Band bottom of a tetragonal array of quantum dots with space group P4/mmm

A particle in the infinite continuum has H = −∇²/(4π²) + V. The cell is spanned by perpendicular vectors of lengths 1, 1 and 0.8. With centres in fractional coordinates, V = −4 in a ball of radius 0.3 centred at (1/2, 1/2, 1/2); and V = 0 elsewhere. Bound its least energy E₀.

Bounds are rounded outwards (lower ones down, upper ones up), and each term in a sum's upper bound is rounded up. Percentage widths come from the printed numbers.

The balls fill f = (4π/3)×0.3³/0.8 ≈ 0.14137 of the cell. So ⟨V⟩ ≈ −0.5655, its variance is σ² ≈ 1.942, and −4 ≤ E₀ ≤ −0.56. Wave vectors are listed in the reciprocal basis, so exp(2πi G·r) is periodic for integers G = (h, j, l), and |G|² = h² + j² + 1.5625l². The ground state is periodic, and every wave but the constant has kinetic energy t = |G|² ≥ 1. Temple's bound fails, since 1 − 4 doesn't exceed ⟨V⟩. Capping all those t at 1 lowers H to 1 + V minus the projector on the constant. So E is a lower bound if 1 + V − E is positive, with harmonic mean at least 1. At E = −3.18 that mean is 1/(0.14137/0.18 + 0.85863/4.18) ≈ 1.009.

The Fourier coefficients are V(G) = V f F S, where F = 3(sin x − x cos x)/x³ at x = 2π|G| × radius, and S is the mean of exp(−2πi G·r) over the centres. Let w sum |V(G)|² over a set of equivalent G, so that by Parseval the w total σ². Off the constant, H ≥ t − 4, so by the Schur complement any E below −3 with Σ w/(t − 4 − E) ≤ ⟨V⟩ − E is a lower bound. Try E = −3.3, with F and w calculated from unrounded values:

G | count | t | x | F | S | w | w/(t − 0.7) ≤
(1, 0, 0) | 4 | 1 | 1.88 | 0.687 | −1 | 0.6036 | 2.012
(0, 0, 1) | 2 | 1.5625 | 2.36 | 0.544 | −1 | 0.1895 | 0.220
(1, 1, 0) | 4 | 2 | 2.67 | 0.448 | 1 | 0.2565 | 0.198
(1, 0, 1) | 8 | 2.5625 | 3.02 | 0.340 | 1 | 0.2966 | 0.160
(1, 1, 1) | 8 | 3.5625 | 3.56 | 0.190 | −1 | 0.0922 | 0.033
(2, 0, 0) | 4 | 4 | 3.77 | 0.138 | 1 | 0.0243 | 0.008
(2, 1, 0) | 8 | 5 | 4.21 | 0.045 | −1 | 0.00527 | 0.002
(2, 0, 1) | 8 | 5.5625 | 4.45 | 0.007 | −1 | 0.000128 | 0.001

The remaining 0.474, or 24% of σ², has t ≥ 6.25 and adds at most 0.086. The total, 2.720, is under ⟨V⟩ − E ≥ 2.734, so E₀ ≥ −3.3, which is worse than −3.18.

In real space, cut out a ball of radius 0.4 around each dot, with a free (Neumann) wall, which can only lower the energy. These don't overlap, and H ≥ 0 between them. At E = −2.55 the radial solution sin(qr)/r has q ≈ 7.566, no node, and u′/u ≈ −9.69 at r = 0.3. The outer solution, with decay rate 10.033 and no slope at the wall, has the lower value −9.70 there. Joined, they make a positive u with Hu ≥ Eu, so E₀ ≥ −2.55, which is better than −3.18.

Now keep all waves below t = Λ, and write [g] for a function's matrix in them. Schur's bound subtracts ([V²] − [V]²)/(Λ − 4 − E) from [V]. Capping the kinetic energy at Λ replaces [V] by [1/(Λ + V − E)]⁻¹ − Λ + E, since a positive g is at least [1/g]⁻¹. Either way, E is a lower bound if t plus that matrix has no eigenvalue below E.

waves | Λ | Ritz (upper) | Schur | capped | width/(⟨V⟩ − E₀) | time
1 | 1 | −0.56 | −3.64 | −3.18 | 147% | 3 ms
19 | 3.56 | −2.05 | −2.99 | −2.51 | 26% | 3 ms
47 | 6.25 | −2.31 | −2.49 | −2.43 | 6.7% | 6 ms
153 | 13 | −2.337 | −2.385 | −2.375 | 2.1% | 24 ms
395 | 24.25 | −2.345 | −2.363 | −2.361 | 0.90% | 0.2 s
1011 | 45 | −2.3488 | −2.3550 | −2.3547 | 0.33% | 2.1 s

So −2.3547 ≤ E₀ ≤ −2.3488. The table's percentages take ⟨V⟩ − E₀ as 1.7833. From 153 waves on, the width falls about as Λ^−1.5. The Ritz state has kinetic energy 1.2, and 88% of its weight in the balls, which fill 14%.

Second-order perturbation theory has Σw/t ≈ 0.604 + 0.121 + 0.128 + 0.116 + 0.026 + 0.006 + 0.001 + 2×10⁻⁵, plus at most 0.076. Its energy, in [−1.65, −1.56], is provably too high.

At other strengths:

V scaled by | ⟨V⟩ | capped, one wave | E₀ from 395 waves
−1 | 0.57 | 0.11 | [0.192, 0.196]
0.25 | −0.14 | −0.38 | [−0.237, −0.235]
1 | −0.57 | −3.18 | [−2.361, −2.345]
4 | −2.26 | −15.15 | [−13.893, −13.816]